Closed-walk bounds for the Γ-matrix Kitaev model on the triangular lattice

Eight-level systems, each with seven anticommuting Hermitian matrices Γ that square to 1, sit on the infinite triangular lattice. Its 2D cell has one site (A), and A(1,0) is A shifted by (1,0) cells. Each cell's three bonds are equivalent, with K = 1: A–A(1,0), A–A(0,1), A–A(1,−1).
A site uses a different Γ for each of its bonds in H = Σ K ΓᵢΓⱼ. Bound the ground-state energy per site, e, without assuming a flux sector.

Bounds are rounded outwards (lower ones down, upper ones up), and any percentage after “over” down. Gaps come from the printed bounds.

Kitaev's mapping turns H into free Majorana fermions with conserved bond signs uᵢⱼ = −uⱼᵢ = ±1. For the best signs, e = −⟨|ε|⟩/2, averaged over the eigenvalues ε of Mᵢⱼ = iKuᵢⱼ. Row sums show |ε| ≤ 6. The moments μₙ = ⟨εⁿ⟩ count closed walks, and odd loops cancel against their reverses. Let w₁, w₂, w₃, w₄, w₅ be the mean product of iu around these loops, from −1 (π flux) to 1:
w₁: A–A(1,0)–A(1,1)–A(0,1), three squares a cell
w₂: A–A(0,1)–A(1,1)–A(2,0)–A(1,0)–A(1,−1), six hexagons a cell
w₃: A–A(0,1)–A(0,2)–A(1,1)–A(1,0)–A(1,−1), six hexagons a cell
w₄: A–A(1,0)–A(2,0)–A(1,1)–A(0,2)–A(0,1), two hexagons a cell
w₅: A–A(0,1)–A(1,1)–A(2,0)–A(2,−1)–A(1,−1), one hexagon a cell
With ΣK² = 6 at A,
  μ₂ = 6
  μ₄ = 66 + 24w₁
  μ₆ = 864 + 684w₁ + 72w₂ + 72w₃ + 24w₄ + 12w₅
  μ₈ = 12330 + 15168w₁ + 2784w₂ + 2784w₃ + 864w₄ + 480w₅ + 2928v
where −1 ≤ v ≤ 1 averages the 153 further loops a cell that 8 steps can trace.

Cauchy–Schwarz gives e ≥ −√μ₂/2 ≥ −1.2248. An even polynomial that touches t = |ε| from above at 2 and 4 uses more:
  2816 + 1200t² − 48t⁴ + t⁶ − 3456t = (t − 2)²(t − 4)²(44 + 12t + t²) ≥ 0.
Averaging gives 3456⟨|ε|⟩ ≤ 7712 − 468w₁ + 72w₂ + 72w₃ + 24w₄ + 12w₅, which is at most 8360, at w₁ = −1, w₂ = 1, w₃ = 1, w₄ = 1 and w₅ = 1. So e ≥ −1045/864 > −1.2095.

For a trial sector, take u = 1 along each bond as listed, but −1 on A–A(1,0) and A(0,1)–A(1,0), repeated by (1,0) and (1,−2). Then w₁ = −1, w₂ = 1, w₃ = 1, w₄ = 1 and w₅ = −1, and this sector has μ₄ = 42 and μ₆ = 336. Hölder's inequality gives e ≤ −√(μ₂³/μ₄)/2 ≤ −1.1338, and polynomials under |ε| of degree 8 and 60 give −1.1958 and −1.2010. An uncertified band sum is −1.2010.

Any even polynomial above |ε| on [0, 6] bounds e from below once every loop is given its worst flux. A linear program picks one of each degree, and Sturm's theorem checks it. The last two columns describe the uncertified optimum, and like the gap they use the loop relations.
degree | loop types | e ≥ | with loop relations | relative gap to −1.2010 | touches at t | w₁, w₂, w₃, w₄
2 | 0 | −1.2248 | −1.2248 | 2.0% | 2.4 | –
4 | 1 | −1.2161 | −1.2161 | 1.3% | 2.4, 6.0 | −1
6 | 5 | −1.2068 | −1.2019 | 0.075% | 2.1, 3.1 | −1, 1, 1, 1
8 | 26 | −1.2068 | −1.2017 | 0.058% | 2.1, 3.1, 6.0 | −1, 1, 1, 1
10 | 188 | −1.2068 | −1.2011 | 0.0083% | 2.0, 2.6, 3.3 | −1, 1, 1, 1
Loops of types 1 and 2 merge into one of type 5, whose sign is their product. That relation requires −w₁ + w₂ + w₅ ≤ 1. Without the relations, the optimum at degree 6 has w₁ = −1, w₂ = 1 and w₅ = 1, which makes the left side 3.

The best lower bound is the table's entry for degree 10 with loop relations, from a separate polynomial that isn't printed. So −1.2011 ≤ e ≤ −1.2010. At degree 10 with the loop relations, w₁ ≥ −0.99 would force e ≥ −1.2005, so over 99% of those squares have π flux; and w₂ ≤ 0.99 would force e ≥ −1.2007, so over 99% of those hexagons have zero flux; and w₃ ≤ 0.99 would force e ≥ −1.2007, so over 99% of those hexagons have zero flux. Only w₁, w₂ and w₃ were tested in this way.